Borromean windows of ABCD and its parts, in Morse wells

Particles move in the three-dimensional continuum at zero total momentum, with H = Σkᵢpᵢ² + gΣxᵢⱼ v(rᵢⱼ), p = −i∇ and v(r) = exp(−2r) − exp(−r). Here k = ħ²/2m is 1 for A, 1/2 for B, 1/5 for C and 1 for D, and x is 1 for AB, 0.56 for AC, 1.1 for AD, 0.47 for BC, 1 for BD and 0 for CD. For ABC, ABD, ACD, BCD and ABCD, numbered as written, bound the critical g above which H has negative spectrum. Which can be bound while none of their parts is?

Bounds are rounded outwards (lower ones down, upper ones up), which can only narrow a proved window. The table's ratios come from the printed bounds, and are also rounded outwards.

Counting nodes at zero energy shows that p² + gv first binds at g₀ ∈ [1.8283, 1.8284]. So a pair binds at g₀(kᵢ + kⱼ)/x, which is in [2.742, 2.743] for AB, [3.917, 3.918] for AC, [3.324, 3.325] for AD, [2.723, 2.724] for BC and [2.742, 2.743] for BD.
If the kinetic energy T is at least Σaᵢⱼpᵢⱼ², with each pᵢⱼ conjugate to rᵢⱼ, then H ≥ 0 for g ≤ g₀ min(a/x). The naive shares (kᵢ + kⱼ)/(number of bodies − 1) drop each pair's overall motion, and Hall and Post's (kᵢ + kⱼ)(mᵢ + mⱼ)/Σm do not. Better still, take a simplex with squared edges Dᵢⱼ, put (Dⱼₗ − Dᵢₗ)/2Dᵢⱼ of each spectator's pₗ into pᵢⱼ, match T whenever pᵢ = −pⱼ and the rest vanish, and tune D until a is nearly proportional to x. Shares and their equations are exact rationals, used unrounded, and decimals of a/x are rounded down. In the other direction, a trial state has negative energy above g = ⟨T⟩/⟨−Σxv⟩.

ABC. For AB, AC and BC, the naive a/x = (3/4, 15/14, 35/47) gives 1.361, and Hall and Post's (9/16, 45/28, 1.303) gives only 1.028. Edges D₁₂ = 41, D₁₃ = 40 and D₂₃ = 27 give p₁₂ = (p₁ − p₂)/2 − (13/82)p₃, p₁₃ = (p₁ − p₃)/2 − (7/40)p₂ and p₂₃ = (p₂ − p₃)/2 − (1/54)p₁. Matching needs
a₁₂ + 0.4556 a₁₃ + 0.2689 a₂₃ ≈ 1.5
0.4337 a₁₂ + a₁₃ + 0.2318 a₂₃ ≈ 1.2
0.1166 a₁₂ + 0.1056 a₁₃ + a₂₃ ≈ 0.7
so T ≈ 1.084 p₁₂² + 0.6117 p₁₃² + 0.5089 p₂₃². Now a/x ≥ (1.084, 1.092, 1.082), and nothing binds up to 1.978. A Gaussian with ⟨r²⟩ ≈ (21.6, 21.4, 15.4) has ⟨T⟩ ≤ 0.2521 and ⟨Σxv⟩ ≤ −0.08519, so its energy is negative from g = 2.960.

ABD. For AB, AD and BD, the naive a/x = (3/4, 10/11, 3/4) gives 1.371, and Hall and Post's (9/8, 10/11, 9/8) gives 1.662. Edges D₁₂ = 24, D₁₃ = 30 and D₂₃ = 24 give p₁₂ = (p₁ − p₂)/2 − (1/8)p₃, p₁₃ = (p₁ − p₃)/2 and p₂₃ = (p₂ − p₃)/2 + (1/8)p₁. Matching needs
a₁₂ + (1/4) a₁₃ + (9/64) a₂₃ = 3/2
(25/64) a₁₂ + a₁₃ + (25/64) a₂₃ = 2
(9/64) a₁₂ + (1/4) a₁₃ + a₂₃ = 3/2
so T = (128/121) p₁₂² + (142/121) p₁₃² + (128/121) p₂₃². Now a/x ≥ (1.057, 1.066, 1.057), and nothing binds up to 1.932. A Gaussian with ⟨r²⟩ ≈ (18.2, 22.5, 18.2) has ⟨T⟩ ≤ 0.3786 and ⟨Σxv⟩ ≤ −0.1313, so its energy is negative from g = 2.884.

ACD. For AC and AD, the naive a/x = (15/14, 10/11) gives 1.662, and Hall and Post's (90/49, 0.5194) gives only 0.949. Edges D₁₂ = 32, D₁₃ = 31 and D₂₃ = 41 give p₁₂ = (p₁ − p₂)/2 + (5/32)p₃, p₁₃ = (p₁ − p₃)/2 + (9/62)p₂ and p₂₃ = (p₂ − p₃)/2 − (1/82)p₁. Matching needs
a₁₂ + 0.1259 a₁₃ + 0.2623 a₂₃ ≈ 1.2
0.1182 a₁₂ + a₁₃ + 0.2380 a₂₃ ≈ 2
0.4307 a₁₂ + 0.4162 a₁₃ + a₂₃ ≈ 1.2
so T ≈ 0.9624 p₁₂² + 1.886 p₁₃² + 0.0004432 p₂₃². Now a/x ≥ (1.718, 1.714), and nothing binds up to 3.133. A Gaussian with ⟨r²⟩ ≈ (19.7, 19.3, 25.4) has ⟨T⟩ ≤ 0.3299 and ⟨Σxv⟩ ≤ −0.07082, so its energy is negative from g = 4.659.

BCD. For BC and BD, the naive a/x = (35/47, 3/4) gives 1.361, and Hall and Post's (1.303, 9/16) gives only 1.028. Edges D₁₂ = 9, D₁₃ = 20 and D₂₃ = 22 give p₁₂ = (p₁ − p₂)/2 + (1/9)p₃, p₁₃ = (p₁ − p₃)/2 + (13/40)p₂ and p₂₃ = (p₂ − p₃)/2 + (1/4)p₁. Matching needs
a₁₂ + 0.0306 a₁₃ + (1/16) a₂₃ ≈ 0.7
0.1512 a₁₂ + a₁₃ + (9/16) a₂₃ ≈ 1.5
0.3735 a₁₂ + 0.6806 a₁₃ + a₂₃ ≈ 1.2
so T ≈ 0.6570 p₁₂² + 1.399 p₁₃² + 0.002150 p₂₃². Now a/x ≥ (1.397, 1.399), and nothing binds up to 2.554. A Gaussian with ⟨r²⟩ ≈ (16.5, 21.5, 28.6) has ⟨T⟩ ≤ 0.2371 and ⟨Σxv⟩ ≤ −0.06195, so its energy is negative from g = 3.828.

ABCD. For AB, AC, AD, BC and BD, the naive a/x = (1/2, 5/7, 20/33, 0.4964, 1/2) gives 0.907, and Hall and Post's (1/2, 10/7, 0.4040, 1.158, 1/2) gives only 0.738. Edges D₁₂ = 101, D₁₃ = 107, D₁₄ = 150, D₂₃ = 78, D₂₄ = 126 and D₃₄ = 142 give p₁₂ = (p₁ − p₂)/2 − (29/202)p₃ − (12/101)p₄, p₁₃ = (p₁ − p₃)/2 − (23/214)p₂ − (4/107)p₄, p₁₄ = (p₁ − p₄)/2 + (1/12)p₂ + (7/60)p₃, p₂₃ = (p₂ − p₃)/2 + (1/26)p₁ + (4/39)p₄, p₂₄ = (p₂ − p₄)/2 + (7/36)p₁ + (16/63)p₃ and p₃₄ = (p₃ − p₄)/2 + (43/284)p₁ + (12/71)p₂. Matching needs
a₁₂ + 0.3690 a₁₃ + 0.1736 a₁₄ + 0.2130 a₂₃ + 0.0934 a₂₄ + 0.00031 a₃₄ ≈ 1.5
0.4142 a₁₂ + a₁₃ + 0.1469 a₁₄ + 0.2899 a₂₃ + 0.0035 a₂₄ + 0.1215 a₃₄ ≈ 1.2
0.3829 a₁₂ + 0.2888 a₁₃ + a₁₄ + 0.0041 a₂₃ + 0.4823 a₂₄ + 0.4243 a₃₄ ≈ 2
0.1270 a₁₂ + 0.1541 a₁₃ + 0.0011 a₁₄ + a₂₃ + 0.0605 a₂₄ + 0.1096 a₃₄ ≈ 0.7
0.1453 a₁₂ + 0.0049 a₁₃ + 0.3403 a₁₄ + 0.1580 a₂₃ + a₂₄ + 0.4476 a₃₄ ≈ 1.5
0.00061 a₁₂ + 0.2140 a₁₃ + 0.3803 a₁₄ + 0.3631 a₂₃ + 0.5685 a₂₄ + a₃₄ ≈ 1.2
so T ≈ 0.9454 p₁₂² + 0.5257 p₁₃² + 1.031 p₁₄² + 0.4408 p₂₃² + 0.9392 p₂₄² + 0.0008943 p₃₄². Now a/x ≥ (0.9454, 0.9387, 0.9373, 0.9378, 0.9391), and nothing binds up to 1.713. A Gaussian with ⟨r²⟩ ≈ (17.8, 19.5, 24.6, 14.9, 20.7, 24.5) has ⟨T⟩ ≤ 0.4433 and ⟨Σxv⟩ ≤ −0.1728, so its energy is negative from g = 2.566.

Sums of correlated Gaussians (their number and time in brackets) give upper bounds. A cluster also has negative spectrum once any part of it does, which gives the better upper bound 3.325 for ACD (from AD). The last column is the critical g relative to the g at which one of the cluster's pairs first binds, so it is at most 1.
cluster | critical g ≥ | ≤, small basis | ≤, large basis | ratio
ABC | 1.978 | 2.400 (8, 0.1 s) | 2.363 (32, 0.9 s) | [0.726, 0.868]
ABD | 1.932 | 2.354 (8, 0.2 s) | 2.315 (32, 0.9 s) | [0.704, 0.845]
ACD | 3.133 | 3.346 (8, 0.2 s) | 3.327 (32, 1.2 s) | [0.942, 1.000]
BCD | 2.554 | 2.806 (8, 0.1 s) | 2.722 (32, 0.9 s) | [0.937, 1.000]
ABCD | 1.713 | 2.180 (10, 0.2 s) | 2.138 (48, 4.5 s) | [0.628, 0.786]
ABC is bound with no bound part for 2.363 < g ≤ 2.723. ABD is bound with no bound part for 2.315 < g ≤ 2.742. For ACD no window below the pair's 3.324 is proved. BCD is bound with no bound part for 2.722 < g ≤ 2.723. ABCD has negative spectrum before any pair does, but ABD is only excluded up to 1.932, so which of them binds first is undecided.